How a Zeeman field on C3 polarizes the rest of pyrrolide

Pyrrolide, C₄H₄N⁻, is the planar ring N–CH–CH–CH–CH, numbered 1 to 5 in that order. The ring atoms lie on a circle in the yz plane, with z pointing from its centre to N1 and numbers increasing from +z towards +y, and outside bonds are radial. Its bonds, and their symmetric copies, are N1–C2 = 1.35, C2–C3 = 1.41, C3–C4 = 1.42 and C–H = 1.09 Å. Ĥ is the Coulomb Hamiltonian of 6 π electrons (30 more are frozen) in 5 orbitals: π₁² π₂² π₃² of Hartree–Fock (RHF) in cc-pVDZ, and the 2 virtual π combinations closest to the STO-3G space. Its rounded integrals define a finite-basis problem, not the continuum one. Energies are in Eh, with totals counted from E(RHF) = −208.218 Eh. The Fock levels are π₁ −0.301 (28% on N1), π₂ −0.090 (36% on N1), π₃ −0.064 (36% each on C2 and C5), π₄ 0.567 (36% on N1) and π₅ 0.576 (36% each on C3 and C4). Percentages are uncertified weights of orbitals on atoms and, below, of vectors in excitations i → a of the RHF determinant (only the largest are listed).

ψ is the lowest of 28 ¹A₁ states (in C₂v), with energy E₀. Let O_b be the π spin S_z on atom b, in Löwdin-orthogonalized projections of the valence STO-3G functions. Adding −εO_a to Ĥ, where a is C3, changes ⟨O_b⟩ by εR_b to first order. Bound R_b, first when b is C4. Bounds are rounded outwards. Widths are taken from the printed bounds; other table entries, intermediate steps and diagnostics use unrounded values.

As an exception, the self-response's ratio to the uncoupled one comes from the printed numbers. Its range is rounded outwards.

R_b = 2⟨f|K⁻¹|g⟩, where K = Ĥ − E₀, and f and g are O_aψ and O_bψ, both triplets. An untimed diagonalization, then verified, supplies ψ and the gap in K ⪰ Δ for each symmetry in which f has a part:
symmetry | states | lowest state | Δ | f consists of | ‖f‖ | ‖g‖ | ⟨f, g⟩
³A₁ | 21 | 79% π₃ → π₅ | 0.290 | 70% π₃ → π₅ and 17% π₂ → π₄ | 0.2015 | 0.2015 | 0.0406
³B₂ | 24 | 79% π₃ → π₄ | 0.278 | 62% π₂ → π₅ and 29% π₁ → π₅ | 0.3228 | 0.3228 | −0.1042

For any x and y, with residuals r = f − Kx and s = g − Ky, J = ⟨f, y⟩ + ⟨x, s⟩ is off by ⟨r|K⁻¹|s⟩. As ‖2K⁻¹ − 1/Δ‖ ≤ 1/Δ, R_b lies in 2J + (⟨r, s⟩ ± ‖r‖‖s‖)/Δ, summed over symmetries (Barnsley–Robinson). With x = y = 0 this is (0.04060 ± 0.2015×0.2015)/0.290 + (−0.1042 ± 0.3228×0.3228)/0.278 ≈ [−0.75, 0.29]. Taking x = f/ω, with f's mean excitation energy ω = 0.305 and 0.323, and y likewise, gives −0.3795 + (0.002162 ± 0.04650×0.04650)/0.290 + (−0.008078 ± 0.08988×0.08988)/0.278 ≈ [−0.438, −0.364]. Later rows make J stationary in larger spaces: the span of O_cψ over all atoms c, or excitations of the determinant. Widths are relative to the uncertified R_b = −0.401.
x and y | dimension | ms | 2J | centre shift | ± | R_b | relative width | R_a
x = y = 0 | 0 | 0.8 | 0 | −0.235 | 0.515 | [−0.75, 0.29] | 259% | [0.00, 1.03]
x ∝ f, y ∝ g | 2 | 0.9 | −0.3795 | −0.0216 | 0.0365 | [−0.438, −0.364] | 18% | [0.912, 0.986]
span of all O_cψ | 4 | 1 | −0.3791 | −0.0222 | 0.0362 | [−0.438, −0.365] | 18% | [0.912, 0.986]
singles | 6 | 1 | −0.365 | −0.089 | 0.218 | [−0.68, −0.23] | 112% | [0.82, 1.27]
up to doubles | 24 | 1 | −0.354 | −0.101 | 0.17 | [−0.63, −0.28] | 87% | [0.86, 1.21]
up to triples | 42 | 1 | −0.400624 | −0.000007 | 0.000081 | [−0.40072, −0.40055] | 0.042% | [0.94658, 0.94675]

The 4 vectors made from the correlated ψ give an interval 4.8 times narrower than the 24 excitations of the determinant.

For all atoms, beside the uncertified sum over uncoupled RHF orbitals:
b | bonds from C3 | ⟨f, g⟩ | uncoupled | x ∝ f, y ∝ g | span of all O_cψ | up to triples | first of all the trial spaces to fix the sign
C3 | 0 | 0.1448 | 0.343 | [0.912, 0.986] | [0.912, 0.986] | [0.94658, 0.94675] | x ∝ f, y ∝ g
C2 | 1 | −0.0736 | −0.154 | [−0.533, −0.453] | [−0.532, −0.454] | [−0.493428, −0.493358] | x ∝ f, y ∝ g
C4 | 1 | −0.0636 | −0.127 | [−0.438, −0.364] | [−0.438, −0.365] | [−0.40072, −0.40055] | x ∝ f, y ∝ g
N1 | 2 | −0.0056 | −0.034 | [−0.067, −0.034] | [−0.068, −0.036] | [−0.05071, −0.05059] | x ∝ f, y ∝ g
C5 | 2 | −0.0019 | −0.028 | [−0.042, 0.037] | [−0.042, 0.037] | [−0.002025, −0.001955] | up to triples

Alternation of the sign with the number of bonds provably fails at N1 and C5. By the best bounds on R_a, the self-response is 2.75 to 2.77 times the uncoupled one.